Necessary and sufficient conditions for the finite-range well 1 − r⁴ to bind

In the continuum in three dimensions, H = −∇² − g v(r) (ħ = 1, mass ½), with v(r) = 1 − r⁴ for r < 1 and v = 0 beyond. For angular momenta ℓ = 0, 1, 2, 3, 4, 6 and 12, bound the coupling at which the first bound state appears.

Bounds and their coefficients are rounded outwards (lower bounds down, sufficient couplings up). The table of lower bounds and the errors come from the printed numbers.

With t = ln r and λ = ℓ + ½, a sector binds exactly when some w(t), which stands for √r times the radial function, has ∫(w′² + λ²w²) dt < g∫q w² dt, where q = r²v. Hölder's inequality and the sharp Sobolev inequality on the line then require g^p I(p) ≥ C(2λ)^(2p−1), with I(p) = ∫q^p dt and C = p^p Γ(p)²/((p − 1)^(p−1) Γ(2p)) (Glaser–Martin–Grosse–Thirring). p = 1 is Bargmann's condition.

I(1) = ∫₀¹ [r − r⁵] dr = 1/2 − 1/6 = 1/3 ≈ 0.333333, so g ≥ 6λ
I(5/4) ≈ 0.227290, so g ≥ 8.4352λ^(6/5)
I(3/2) ≈ 0.159752, so g ≥ 8.6739λ^(4/3)
I(2) = ∫₀¹ [r³ − 2r⁷ + r¹¹] dr = 1/4 − 1/4 + 1/12 = 1/12 ≈ 0.0833333, so g ≥ 8λ^(3/2)
I(3) = ∫₀¹ [r⁵ − 3r⁹ + 3r¹³ − r¹⁷] dr = 1/6 − 3/10 + 3/14 − 1/18 = 8/315 ≈ 0.0253968, so g ≥ 6.5692λ^(5/3)
I(4) = ∫₀¹ [r⁷ − 4r¹¹ + 6r¹⁵ − 4r¹⁹ + r²³] dr = 1/8 − 1/3 + 3/8 − 1/5 + 1/24 = 1/120 ≈ 0.00833333, so g ≥ 5.6791λ^(7/4)
I(6) = ∫₀¹ [r¹¹ − 6r¹⁵ + 15r¹⁹ − 20r²³ + 15r²⁷ − 6r³¹ + r³⁵] dr = 1/12 − 3/8 + 3/4 − 5/6 + 15/28 − 3/16 + 1/36 = 1/1008 ≈ 0.000992063, so g ≥ 4.7243λ^(11/6)
p → ∞ is Hardy's bound. q peaks at r ≈ 0.760, where dq/dr = 2r − 6r⁵ vanishes, and q ≤ 0.38491 gives g ≥ 2.5980λ².

The resulting lower bounds on g are:
ℓ | p = 1 | 5/4 | 3/2 | 2 | 3 | 4 | 6 | ∞
0 | 3.00 | 3.67 | 3.44 | 2.82 | 2.06 | 1.68 | 1.32 | 0.649
1 | 9.00 | 13.7 | 14.89 | 14.69 | 12.9 | 11.5 | 9.93 | 5.84
2 | 15.0 | 25.3 | 29.4 | 31.6 | 30.2 | 28.2 | 25.3 | 16.2
3 | 21.0 | 37.9 | 46.0 | 52.3 | 53.0 | 50.8 | 46.9 | 31.8
4 | 27.0 | 51.2 | 64.4 | 76.3 | 80.5 | 78.9 | 74.4 | 52.6
6 | 39.0 | 79.7 | 105 | 132 | 148.7 | 150.2 | 146.1 | 109
12 | 75.0 | 174 | 251 | 353 | 442 | 471 | 484.5 | 405

As v never rises, the s wave also needs √g ∫√v dr ≥ π/2 (Calogero–Cohn), and ∫√v dr ≈ 0.874019 gives g ≥ 3.22. Martin's s-wave condition is g² ∫v dr ∫r²v dr ≥ 1. Here ∫v dr = 1 − 1/5 = 4/5 = 0.8 and ∫r²v dr = 1/3 − 1/7 = 4/21 ≈ 0.190476, so g ≥ 2.56.

Any trial w gives a sufficient coupling, the left side's integral over the right's. Calogero's has a kink at r = R, and the Sobolev optimizers are smooth.
ℓ = 0: √min(r/R, R/r) with R = 0.63 gives 1/0.24297, or 4.12. √sech(ln(r/0.56)) gives (3π/8)/0.303308, or 3.89.
ℓ = 1: min(r/R, R/r)^(3/2) with R = 0.66 gives 3/0.15776, or 19.1. √sech(3 ln(r/0.63)) gives (9π/8)/0.224057, or 15.78.
ℓ = 2: min(r/R, R/r)^(5/2) with R = 0.69 gives 5/0.11628, or 43.0. sech(5 ln(r/0.65)/2) gives (20/3)/0.201890, or 33.03.
ℓ = 3: min(r/R, R/r)^(7/2) with R = 0.71 gives 7/0.091638, or 76.4. sech(7 ln(r/0.67)/2) gives (28/3)/0.166446, or 56.08.
ℓ = 4: min(r/R, R/r)^(9/2) with R = 0.72 gives 9/0.075363, or 119.5. sech²(9 ln(r/0.67)/4) gives (72/5)/0.172671, or 83.40.
ℓ = 6: min(r/R, R/r)^(13/2) with R = 0.74 gives 13/0.055224, or 236. sech³(13 ln(r/0.68)/6) gives (832/35)/0.153731, or 154.7.
ℓ = 12: min(r/R, R/r)^(25/2) with R = 0.74 gives 25/0.030156, or 830. sech⁵(5 ln(r/0.71)/2) gives (12800/231)/0.112917, or 490.8.

A validated node count gives the true thresholds, and relative errors are measured from the middle of its interval. The table has them for the better upper bound and for the best finite p above. Its last columns share out the latter's loss, unless that is negligible, between the two inequalities, in the true state (uncertified).
ℓ | between | upper bound's error | p | its error | Hölder's share | Sobolev's
0 | 3.773 and 3.774 | 3.1% | 5/4 | 2.7% | 88% | 12%
1 | 15.592 and 15.593 | 1.2% | 3/2 | 4.5% | 80% | 20%
2 | 32.764 and 32.765 | 0.81% | 2 | 3.6% | 83% | 17%
3 | 55.148 and 55.149 | 1.7% | 3 | 3.9% | 74% | 26%
4 | 82.696 and 82.697 | 0.85% | 3 | 2.7% | 78% | 22%
6 | 153.23 and 153.24 | 0.96% | 4 | 2.0% | 72% | 28%
12 | 488.61 and 488.62 | 0.45% | 6 | 0.84% | 69% | 31%